Stability against breakup of a trion on a neutral donor with hole mass 1.25 and electron mass 1 in a plane

Five point charges move in a continuous plane, with H = Σ pᵢ²/2mᵢ + Σᵢ<ⱼ qᵢqⱼ/rᵢⱼ and ħ = 1. Particles 1 to 5 have charges +1, +1, −1, −1, −1 and masses ∞, 1.25, 1, 1, 1. E is the bottom of the spectrum. No exclusion principle is imposed, as if identical particles were bosons or all had different internal states. Labels such as 13 name groups of particles. Is there a bound state, and by how much?

All bounds are rounded outwards (lower ones down, upper ones up). Percentages come from the printed numbers and, except the first trial function's, are rounded down.

By the HVZ theorem the continuum starts at the lowest breakup into two fragments. A trial energy proves binding only against lower bounds on those. A fragment with no attraction counts as 0, and a pair with attraction −g/r and ν = 1/mᵢ + 1/mⱼ has −2g²/ν. Triples are bounded below by a verified local energy (Barta) or by their pairs, and quadruples by a splitting into triples. Upper bounds come from Gaussians or from their own breakups. Rounded outwards:
13, 14, 15: g = 1, ν = 1, energy −2
23, 24, 25: g = 1, ν = 1.8, energy [−1.1112, −1.1111]
123, 124, 125: [−2.0259, −2.0144], at least 0.72% below its pair 13
134, 135, 145: [−2.2576, −2.2402], at least 12% below its pair 13
234, 235, 245: [−1.2536, −1.2426], at least 11% below its pair 23
1234, 1235, 1245: [−4.1453, −3.4839]
1345: [−3.0067, −2.2402]
2345: [−1.6713, −1.2426]

The breakups, up to symmetry, are:
fragments | their charges | energy
1234 + 5 | 0, −1 | [−4.1453, −3.4839]
134 + 25 | −1, 0 | [−3.3688, −3.3513]
234 + 15 | −1, 0 | [−3.2536, −3.2426]
1345 + 2 | −2, +1 | [−3.0067, −2.2402]
123 + 45 | +1, −2 | [−2.0259, −2.0144]
2345 + 1 | −2, +1 | [−1.6713, −1.2426]
345 + 12 | −3, +2 | 0
The lowest is 1234 + 5.

A first trial function is exp(−Σ aᵢⱼrᵢⱼ²), with a₁₃ = a₁₄ = a₁₅ = 0.36, a₂₃ = a₂₄ = a₂₅ = 0.16 and the rest zero. Its kinetic energy is Σaν ≈ (3 × 0.36 × 1 + 3 × 0.16 × 1.8) ≈ 1.94. Each ⟨1/r⟩ is √(2π/Ω), where Ω is the pair's resistance in a network of conductances aᵢⱼ: Ω₁₂ = 3.009, Ω₁₃ = Ω₁₄ = Ω₁₅ = 2.208, Ω₂₃ = Ω₂₄ = Ω₂₅ = 3.365, Ω₃₄ = Ω₃₅ = Ω₄₅ = 3.846. The potential energy is 1.445 − 3 × 1.687 − 3 × 1.366 + 3 × 1.278 ≈ −3.88. The total, about −1.94, is 53% short of −4.1453.

Sums of such Gaussians, symmetrized and with every aᵢⱼ locally optimized as a random search adds terms, under a growing cap on their widths, give in ball arithmetic the upper bounds U. Margins are relative, and rounded down.
Gaussians | U | margin below −4.1453 | below −3.4839 (no proof) | seconds
1 | −2.87 | −30.8% | −17.7% | 0.03
4 | −3.53 | −14.9% | 1.32% | 0.2
12 | −3.81 | −8.09% | 9.36% | 0.9
35 | −3.8716 | −6.61% | 11.1% | 2.8
100 | −3.8834 | −6.32% | 11.4% | 9.2
300 | −3.8851 | −6.28% | 11.5% | 55

The best U is 0.40 below the fragments' own upper bound, but two upper bounds prove nothing. Binding stays unproved until 1234 + 5 can be shown to lie above −3.8851. A separate splitting of H into triples gives E ≥ −5.989, so the binding energy is at most 2.51.

In the last trial state (⟨1/r⟩ is rounded so as to raise the energy, and ⟨r⟩ is uncertified):
pairs | qᵢqⱼ | ⟨1/r⟩ | ⟨r⟩ | ⟨r⟩ of the pair alone
12 | +1 | 1.4605 | 1.00 | –
13, 14, 15 | −1 | 2.4979 | 0.911 | 0.500
23, 24, 25 | −1 | 1.7406 | 1.12 | 0.900
34, 35, 45 | +1 | 1.1618 | 1.39 | –